Superlattice of three kinds of layer, with ε₁, ε₂, ε₃, ε₄, ε₅, ε₆, ε₇, ε₈ and ε₉

An infinite stack has layers of kinds A, B and C. A bracket is 1 if the layers that end at i match it, forwards or backwards, and 0 otherwise, where a dot matches any layer. The energy is the sum over i of w = ε₁[B] + ε₂[C] + ε₃[AB] + ε₄[AC] + ε₅[BC] + ε₆[ABA] + ε₇[ABC] + ε₈[B.C] + ε₉[BAC]. Bound the least energy per layer, E₀, over all sequences, for (ε₁, ε₂, ε₃, ε₄, ε₅, ε₆, ε₇, ε₈, ε₉) = (−4, −3, −7, −7, 2, −7, 4, −3, −2), (−1, 6, −2, 5, −4, 4, −3, 2, 1) and (1, 3, 2, 2, −1, −2, −1, −2, 1).

A sequence is a walk v → v′ on 9 states, the last two symbols, and w(x) is the cost of appending x. For any function u, u(v′) − u(v) telescopes, so E₀ ≥ min [w + u(v′) − u(v)] over all steps. Any cycle's mean cost is an upper bound, and the best u reaches the minimum mean cycle.

For (−4, −3, −7, −7, 2, −7, 4, −3, −2), no step is cheaper than appending B to CA, so E₀ ≥ −4 − 7 − 3 − 2 = −16. Howard's policy iteration chooses one step p from each state, at first the cheapest. It keeps the best cycle, reroutes the states that miss it, and solves u(v) = w − (cycle mean) + u(v′) along p. The next round takes the steps of least w + u(v′). The table gives each round's p, after rerouting, and its u.

v | w(A) | w(B) | w(C) | p₁ | u₁ | p₂ | u₂
AA | 0 | −11 | −10 | B | 2 | B | 2
AB | −14 | −4 | 3 | A | 0 | A | 0
AC | −7 | −2 | −3 | A | 3 | A | 3
BA | 0 | −11 | −15 | C | 1 | C | 1
BB | −7 | −4 | −4 | A | 7 | A | 7
BC | −7 | −2 | −6 | A | 3 | A | 3
CA | 0 | −16 | −10 | B | −3 | B | −3
CB | −3 | −7 | −1 | B | 13 | A | 11
CC | −7 | −5 | −3 | A | 3 | A | 3

Gaps are relative to the full range of the energy per layer, from the minimum to the maximum mean cycle, 13.
Round 1: repeating (ACAB) gives E₀ ≤ −13. The worst step, CB → BA, gives E₀ ≥ −3 + 1 − 13 = −15, a gap of 15%.
Round 2: repeating (ACAB) gives E₀ ≤ −13. Take u = u₂. Then no excess Δ = w + u(v′) − u(v) + 13 is negative:

v | u | Δ(A) | Δ(B) | Δ(C)
AA | 2 | 13 | 0 | 4
AB | 0 | 0 | 16 | 19
AC | 3 | 0 | 19 | 10
BA | 1 | 14 | 1 | 0
BB | 7 | 0 | 9 | 5
BC | 3 | 0 | 19 | 7
CA | −3 | 18 | 0 | 9
CB | 11 | 0 | 2 | 4
CC | 3 | 0 | 16 | 10

Δ vanishes along AC → CA → AB → BA → AC, which repeats (ABAC), so E₀ = (ε₁ + ε₂ + 2ε₃ + 2ε₄ + ε₆ + 2ε₈ + 2ε₉)/4 = −13. No other cycle ties. A cheapest fault, …(ABAC) ABABAC (ABAC)…, pays 1 on BA → AB. Now vary ε₇ alone. As E₀ is concave, certificates at the crossings and limits (not shown) prove the whole table.

a ground state | E₀ | range
(ABCB) | (2ε₇ − 21)/4 | ε₇ ≤ −33/2
(ABC) | (ε₇ − 24)/3 | −33/2 ≤ ε₇ ≤ −15
(ABAC) | −13 | ε₇ ≥ −15

For (−1, 6, −2, 5, −4, 4, −3, 2, 1), no step is cheaper than appending B to AC, so E₀ ≥ −1 − 4 = −5.

v | w(A) | w(B) | w(C) | p₁ | u₁ | p₂ | u₂ | p₃ | u₃
AA | 0 | −3 | 11 | B | −1 | B | 1/2 | B | 1/2
AB | 2 | −1 | −1 | B | 0 | C | 0 | C | 0
AC | 5 | −5 | 6 | B | −7 | B | −5/2 | B | −5/2
BA | 0 | −3 | 14 | B | −1 | B | 1/2 | B | 1/2
BB | −2 | −1 | 4 | A | −1 | A | 2 | A | 2
BC | 5 | −5 | 8 | B | −7 | B | −5/2 | B | −5/2
CA | 0 | 0 | 11 | A | 1 | A | 4 | B | 7/2
CB | −5 | 1 | 2 | A | −4 | A | −1 | A | −1
CC | 5 | −3 | 6 | B | −5 | B | −1/2 | B | −1/2

Gaps are relative to the full range, 23/2.
Round 1: repeating (BAB) gives E₀ ≤ −2. The worst step, AB → BC, gives E₀ ≥ −1 − 7 = −8, a gap of 52%.
Round 2: repeating (CBAB) gives E₀ ≤ −7/2. The worst step, CA → AB, gives E₀ ≥ −4, a gap of 4.3%.
Round 3: repeating (CBAB) gives E₀ ≤ −7/2. Take u = u₃. Then no excess Δ = w + u(v′) − u(v) + 7/2 is negative:

v | u | Δ(A) | Δ(B) | Δ(C)
AA | 1/2 | 7/2 | 0 | 23/2
AB | 0 | 6 | 9/2 | 0
AC | −5/2 | 29/2 | 0 | 23/2
BA | 1/2 | 7/2 | 0 | 29/2
BB | 2 | 0 | 5/2 | 3
BC | −5/2 | 29/2 | 0 | 27/2
CA | 7/2 | 1/2 | 0 | 17/2
CB | −1 | 0 | 15/2 | 4
CC | −1/2 | 25/2 | 0 | 19/2

Δ vanishes along CB → BA → AB → BC → CB, which repeats (ABCB), so E₀ = (2ε₁ + ε₂ + 2ε₃ + 2ε₅ + 2ε₇)/4 = −7/2. No other cycle ties. A cheapest fault, …(ABCB) AABCB (ABCB)…, pays 7/2 on BA → AA. Now vary ε₂ alone.

a ground state | E₀ | range
(C) | ε₂ | ε₂ ≤ −9
(BC) | (ε₂ − 9)/2 | −9 ≤ ε₂ ≤ −2
(ABCB) | (ε₂ − 20)/4 | −2 ≤ ε₂ ≤ 12
(ABB) | −2 | ε₂ ≥ 12

For (1, 3, 2, 2, −1, −2, −1, −2, 1), no step is cheaper than appending B to CC, so E₀ ≥ 1 − 1 − 2 = −2.

v | w(A) | w(B) | w(C) | p₁ | u₁ | p₂ | u₂
AA | 0 | 3 | 5 | B | 13/3 | B | 9/2
AB | 0 | 1 | 1 | C | 1 | C | 1
AC | 2 | 0 | 3 | B | −1/3 | B | 0
BA | 0 | 3 | 4 | C | 4 | C | 9/2
BB | 2 | 1 | 0 | C | 0 | C | 0
BC | 2 | 0 | 1 | B | −1/3 | C | −1/2
CA | 0 | 2 | 5 | B | 10/3 | B | 7/2
CB | 1 | −1 | 2 | B | −2/3 | B | −1/2
CC | 2 | −2 | 3 | B | −7/3 | B | −2

Gaps are relative to the full range, 4.
Round 1: repeating (CBB) gives E₀ ≤ −1/3. The worst step, BC → CC, gives E₀ ≥ 1 − 7/3 + 1/3 = −1, a gap of 17%.
Round 2: repeating (CCBB) gives E₀ ≤ −1/2. Take u = u₂. Then no excess Δ = w + u(v′) − u(v) + 1/2 is negative:

v | u | Δ(A) | Δ(B) | Δ(C)
AA | 9/2 | 1/2 | 0 | 1
AB | 1 | 4 | 1/2 | 0
AC | 0 | 6 | 0 | 3/2
BA | 9/2 | 1/2 | 0 | 0
BB | 0 | 7 | 3/2 | 0
BC | −1/2 | 13/2 | 1/2 | 0
CA | 7/2 | 3/2 | 0 | 2
CB | −1/2 | 13/2 | 0 | 5/2
CC | −2 | 8 | 0 | 7/2

Δ vanishes along CC → CB → BB → BC → CC, which repeats (BBCC), so E₀ = (ε₁ + ε₂ + ε₅ + 2ε₈)/2 = −1/2. No other cycle ties. A cheapest fault, …(BBCC) BBCBBCC (BBCC)…, pays 1/2 on BC → CB. Now vary ε₂ alone.

a ground state | E₀ | range
(C) | ε₂ | ε₂ ≤ −5
(BCC) | (2ε₂ − 5)/3 | −5 ≤ ε₂ ≤ −2
(BBCC) | (ε₂ − 4)/2 | −2 ≤ ε₂ ≤ 4
(A) | 0 | ε₂ ≥ 4